A moment hierarchy for spins 5/2 on a trivalent cage of 6 quadrilaterals and 8 hexagons

All 24 sites have spin s = 5/2. H = Σ J Sᵢ·Sⱼ over 36 bonds:
J = 1 on the path 1–2–…–24, 1–14, 1–20, 2–11, 3–6, 4–21, 5–8, 7–10, 9–22, 12–23, 13–16, 15–18, 17–24, 19–24
It has 4.7×10¹⁸ states and 8 site symmetries. Enclose its ground-state energy E₀.

Bounds are rounded outwards (lower ones down, upper ones up). Gaps and percentages come from the printed bounds.

Luttinger–Tisza. The matrix J has det(x − J) = x²(x + 3)(x + 2)(x + 1)(x − 1)(x − 2)(x − 3)(x² + 2x − 2)(x² − 2x − 2)(x⁶ − 7x⁴ + 12x² − 2)². Its lowest eigenvalue is −3, so J + μ ⪰ 0 for μ = 3. Then H + ½Σ μSᵢ² is a sum of squares, and E₀ ≥ −½Σ μ s(s+1) = −½(24×3×8.75) ≥ −315.00. With s² instead, unentangled states have ⟨H⟩ ≥ −225.00.

Or split H into solvable pieces and their symmetry images, and add up the minima. S(A) sums the spins on the sites A:
  0.5 S₁·S(2,14,20) ≥ −0.5×(5/2)×(15/2 + 1) = −10.625 [8 images]
  0.5 S₃·S(2,4,6) ≥ −0.5×(5/2)×(15/2 + 1) = −10.625 [8 images]
  0.5 S₅·S(4,6,8) ≥ −0.5×(5/2)×(15/2 + 1) = −10.625 [8 images]
Pairs in several pieces get their full J: 2×0.5 = 1 on 1–2, 1–14, 1–20, 3–4, 3–6, 5–6, 5–8 (and pairs equivalent by symmetry). So E₀ ≥ −8×10.625 − 8×10.625 − 8×10.625 = −255. Luttinger–Tisza's optimum would make 0.5 S₁·S(2,14,20) ≈ −13.1, below its minimum.

Matrix-product states of spin 0 keeping 10, 30, 100 and 300 multiplets (57 s) certify E₀ ≤ −243.92, −246.20, −246.46 and −246.47. From below, minimize ⟨H⟩ over moments that obey ⟨O†O⟩ ≥ 0 for O in a growing span of operators, and two commutator conditions that any ground state meets. Quadratics are Sᵢ·Sⱼ, Sᵢ×Sⱼ and the symmetric traceless tensors SᵢᵃSⱼᵇ (also with i = j). Gaps are relative to the best trial energy, −246.47:
  the identity and the 24 spins, which is Luttinger–Tisza with the best μ (42 moments, <0.1 s): E₀ ≥ −315.00, gap 28%
  + quadratics on the 36 bonds (447 moments, 0.2 s): E₀ ≥ −248.25, gap 0.72%
  + quadratics on 96 pairs within distance 2 (1796 moments, 4 s): E₀ ≥ −247.55, gap 0.44%
  + ⟨[H, Sᵢ·Sⱼ×Sₖ]⟩ = 0 on connected sites (1796 moments, 3 s): no gain at this precision
  + ⟨[O†, [H, O]]⟩ ≥ 0 on bonds (1796 moments, 4 s): no gain at this precision
So −10.315 ≤ E₀/24 ≤ −10.269. Entanglement gains at least −225 + 246.47 = 21.47, and the enclosure's width, 1.08, is 5.0% of that.

The quadratics gain 67.45 in reaching −247.55. That bound falls to −252.89 (8% of the gain lost) without Sᵢ·Sⱼ, falls to −298.31 (75% of the gain lost) without Sᵢ×Sⱼ and barely changes without the tensors.

Uncertified mean ⟨Sᵢ·Sⱼ⟩ in the last relaxation (trial state in brackets), for 60 of the 276 pairs:
  distance 1: −6.83 (−6.79) on 4 pairs like 1–2, −6.82 (−6.78) on 8 pairs like 1–14, −6.86 (−6.82) on 4 pairs like 1–20, −6.92 (−6.89) on 4 pairs like 3–4, −6.89 (−6.87) on 8 pairs like 3–6, −6.96 (−6.95) on 4 pairs like 5–6, −6.89 (−6.86) on 4 pairs like 5–8
  distance 2: 5.73 (5.73) on 8 pairs like 1–3
  distance 3: −5.67 (−5.66) on 8 pairs like 1–4
  distance 4: 5.49 (5.43) on 8 pairs like 1–5
The pieces' gap of 3.5% arises as the trial state's unrounded correlations give 0.5 S₁·S(2,14,20) ≈ −10.20 against −10.625, 0.5 S₃·S(2,4,6) ≈ −10.27 against −10.625 and 0.5 S₅·S(4,6,8) ≈ −10.34 against −10.625.

With ⟨H⟩ at most the trial energy, quadratics and commutators certify that in any ground state ⟨Sᵢ·Sⱼ⟩, averaged over the 8 pairs like 1–14, is in [−7.01, −6.49], below the unentangled limit −6.25. Likewise S(S+1) ≤ 11.9, so the total spin is at most 2. As no loop is frustrated, Lieb–Mattis does better, and gives exactly 0.